The magnetization curve of the spin-(2, ½) Heisenberg ladder with staggered dimerization

Each cell n ∈ ℤ has spins aₙ and bₙ of lengths 2 and ½ (ħ = 1), and

H = H₀ − h Sᶻ_total, with H₀ = Σₙ [−bₙ·aₙ₊₁ + 0.5 aₙ·bₙ₊₁ + 2 aₙ·bₙ].

Bound M, the ground state's Sᶻ per cell, for h ≥ 0.

Bounds on energies, M and h are rounded outwards (lower ones down, upper ones up). Widths come from the printed bounds.

Let e(h) be the ground-state energy per cell. At h = 4, the translates of

K = −0.25 b₁·a₂ − 0.75 b₂·a₃ + 0.5 a₂·b₃ + a₂·b₂ + a₃·b₃ − 2 aᶻ₂ − 2 aᶻ₃ + 0.5 bᶻ₁ − 1.25 bᶻ₂ − 3.25 bᶻ₃

add up to H. The lowest sectors of K begin at −9.012 for total Sᶻ = 5/2 (20 states), −9.019 for 7/2 (12), −8.859 for 9/2 (5) and −8.5 for 11/2 (1). So e(4) ≥ −9.019.

Below, L ≤ e comes in the same way from clusters of up to six spins, with the best added operator that cancels between translates. These are separate certificates, which are not printed, and L(4) = −8.9303 improves on the bound from K. A matrix-product state with ⟨H₀⟩ ≤ ε and magnetization m (both rounded safely) gives e ≤ U = ε − hm, rounded up. Reversing all spins shows that M ≥ 0 for h > 0. A ground state at h is a trial state at h′, so (h′ − h)M ≤ U(h) − L(h′), and the best h′ on each side gives the last column. A cluster certificate proves M = 2.5 for h > 4.707.

h | ε | m | U | L | proved M
0 | −3.4145 | 0 | −3.4145 | −3.458 | within ±0.47
0.4 | −3.2103 | 0.9195 | −3.5781 | −3.601 | 0.30 to 1.39
0.8 | −2.9226 | 1.5 | −4.1226 | −4.1303 | 1.30 to 1.51
1.2 | −2.9226 | 1.5 | −4.7226 | −4.7303 | 1.480 to 1.503
1.6 | −2.9226 | 1.5 | −5.3226 | −5.3303 | 1.490 to 1.504
2 | −2.9226 | 1.5 | −5.9226 | −5.9303 | 1.493 to 1.504
2.4 | −2.9226 | 1.5 | −6.5226 | −6.5303 | 1.4951 to 1.5049
2.8 | −2.9226 | 1.5 | −7.1226 | −7.1303 | 1.496 to 1.507
3.2 | −2.9226 | 1.5 | −7.7226 | −7.7303 | 1.496 to 1.510
3.6 | −2.9226 | 1.5 | −8.3226 | −8.3303 | 1.497 to 1.520
4 | −2.9226 | 1.5 | −8.9226 | −8.9303 | 1.49 to 1.70
4.4 | −0.7925 | 2 | −9.5925 | −9.6021 | 1.65 to 2.27
4.8 | 1.5 | 2.5 | −10.5 | −10.5 | 2.5

The trial energy −2.9226 − 1.5h exceeds L(0.8) by at most 0.0077 and L(4) by at most 0.0077, so 1.5 − 0.0077/(h − 0.8) ≤ M ≤ 1.5 + 0.0077/(4 − h) in between. For 1.6 ≤ h ≤ 3.2, this keeps M within 1.490 to 1.510, where 3/2 is 3/5 of saturation. The trial state at h = 0.8 has, averaged over n, ⟨aᶻₙ⟩ = 1.718, ⟨bᶻₙ⟩ = −0.218, ⟨bₙ·aₙ₊₁⟩ = −0.118, ⟨aₙ·bₙ₊₁⟩ = −0.453 and ⟨aₙ·bₙ⟩ = −1.407.

At h = 2.4, the rows 0.8 and 4 give (−4.1303 + 6.5226)/1.6 ≤ M ≤ (−6.5226 + 8.9303)/1.6. That interval depends on the cluster (a run of sites in the order a₁, b₁, a₂, …) as follows.

best of up to three clusters of each length, by the sum of both L | L(0.8) | L(4) | M(2.4) | width, as a part of saturation | time
a₁…b₂ | −4.233 | −9.032 | 1.43 to 1.57 | 5.6% | 0.2 s
a₁…a₃ | −4.135 | −8.964 | 1.492 to 1.526 | 1.4% | 0.8 s
first table (up to 6 spins) | −4.1303 | −8.9303 | 1.4951 to 1.5049 | 0.39% | 2 s

The rounded table can't prove an exactly flat plateau, but it limits how wide one can be. A state of magnetization M has ⟨H₀⟩ ≥ L + hM for every row of the first table. To be a ground state it must lie at or below every trial energy, which is possible only between the fields listed here for chosen values of M.

M | ⟨H₀⟩ ≥ | lowest h | highest h
1/2 | −3.401 | (−3.401 + 3.4145)/0.5 ≥ 0.02 | (−3.2103 + 3.401)/(0.9195 − 0.5) ≤ 0.46
3/2 | −2.9303 | (−2.9303 + 3.2103)/(1.5 − 0.9195) ≥ 0.48 | (−0.7925 + 2.9303)/(2 − 1.5) ≤ 4.28